100 spins with all-to-all anisotropic exchange: bounds from sums of squares

100 spins ½ in a fully symmetric state have ferromagnetic couplings along x and antiferromagnetic ones along y, in a field (20, 0, 50). On the 101 states of S = 50, with [S_x, S_y] = iS_z,
H = −S_x² + S_y² − 20 S_x − 50 S_z.
Bound the lowest eigenvalue E.

Bounds are rounded outwards (lower ones down, upper ones up). Gaps and percentages come from the printed numbers, unless stated otherwise.

A coherent state along the unit vector n has ⟨S_x²⟩ = 2475 n_x² + 25, so ⟨H⟩ = −2475 n_x² + 2475 n_y² − 1000 n_x − 2500 n_z. At n = (√0.829431, 0, 0.413), E ≤ −3996.07. At the unrounded minimum the curvatures of ⟨H⟩/S are 104.05 and 219.96, so harmonic fluctuations would lower its −3996.073 by (√219.96 − √104.05)²/4, to −4001.434 (uncertified). With m the projection on the unrounded best n, the states m = 49 and 48 lie 162 and 322 above m = 50, and |⟨50|H|48⟩| ≈ 41.2. Mixing m ≥ 48 gives E ≤ −4001.268, m ≥ 46 gives E ≤ −4001.532 and m ≥ 42 gives E ≤ −4001.547.

Berezin–Lieb. H is an integral over coherent-state projectors, which resolve the identity, of a function found by S_x → 51 n_x and S_x² → 51·51.5 n_x² − 25.5. So E is at least that function's minimum on the sphere. The function is −2626.5 n_x² + 2626.5 n_y² − 1020 n_x − 2550 n_z. Adding 3178.065 (n² − 1) and completing squares, E ≥ −3178.065 − 510²/551.565 − 1275²/3178.065 ≥ −4161.15.

Real squares. Adding 1.217 times the Casimir S_x² + S_y² + S_z² = 2550 gives H + 3103.35 = 0.217 S_x² + 2.217 S_y² + 1.217 S_z² − 20 S_x − 50 S_z. Completing each square, E ≥ −3103.35 − 10²/0.217 − 25²/1.217 ≥ −4077.74. Equality would need the sharp values S_x ≈ 46.1, S_y = 0 and S_z ≈ 20.5, against ΔS_y ΔS_z ≥ |⟨S_x⟩|/2 ≈ 23.05.

Complex squares are positive too, and bring in the commutators:
A = 0.2024 S_x + 0.124 iS_y − 9.2005, A†A = 0.04096576 S_x² + 0.015376 S_y² − 3.7243624 S_x − 0.0250976 S_z + 84.64920025,
B = 1.2024 S_z − 1.599 iS_y − 24.938, B†B = 2.556801 S_y² + 1.44576576 S_z² − 1.9226376 S_x − 59.9709024 S_z + 621.903844.
With 1.2024 times the Casimir,
H + 3066.12 = 0.2024 S_x² + 2.2024 S_y² + 1.2024 S_z² − 20 S_x − 50 S_z = A†A/0.2024 + B†B/1.2024 + r S_y² − 9.2005²/0.2024 − 24.938²/1.2024,
where r = 2.2024 − 0.124²/0.2024 − 1.599²/1.2024 ≈ 1.7×10⁻⁵ > 0. So E ≥ −3066.12 − 9.2005²/0.2024 − 24.938²/1.2024 ≥ −4001.567.

Diagonalization gives E ≤ −4001.54751, which is about 5.47 below the best coherent state's −3996.073. Gaps are shares of that 5.47. The ground state's unrounded moments give ⟨A†A/0.2024⟩ ≈ 0.018, ⟨B†B/1.2024⟩ ≈ 0.00070 and ⟨r S_y²⟩ ≈ 0.00029. The harmonic estimate is too high by 2.1%. The best sums of squares of polynomials of degree d in the spin give these bounds, beside the (uncertified) moments of their dual solutions. Each row has its own certificate, which isn't printed, so d = 1 can beat the rounded squares above.
d | operators | E ≥ | gap | ⟨S_x²⟩ | ⟨S_y²⟩ | ⟨S_z²⟩ | ⟨S_x⟩ | ⟨S_z⟩ | time
1 | 4 | −4001.56564 | 0.33% | 2072.51 | 17.08 | 460.41 | 45.46 | 20.74 | 20 ms
2 | 9 | −4001.54752 | 0.00018% | 2072.54 | 17.11 | 460.35 | 45.46 | 20.74 | 60 ms
exact | – | −4001.54752 | – | 2072.54 | 17.11 | 460.35 | 45.46 | 20.74 | –

For other spins, with the linear terms multiplied by S/50, the energy, that scale and each method's gap are below. The row S = 50 uses the figures above, and the others unrounded ones.
S | E ≤ | scale | Berezin–Lieb | real squares | d = 1 | d = 2
25/2 | −247.32 | 1.44 | 2853% | 1317% | 1.1% | ≤0.01%
25 | −996.62 | 2.78 | 2896% | 1367% | 0.63% | ≤0.01%
50 | −4001.54 | 5.47 | 2918% | 1393% | 0.33% | 0.00018%
100 | −16036.65 | 10.9 | 2923% | 1404% | 0.17% | ≤0.01%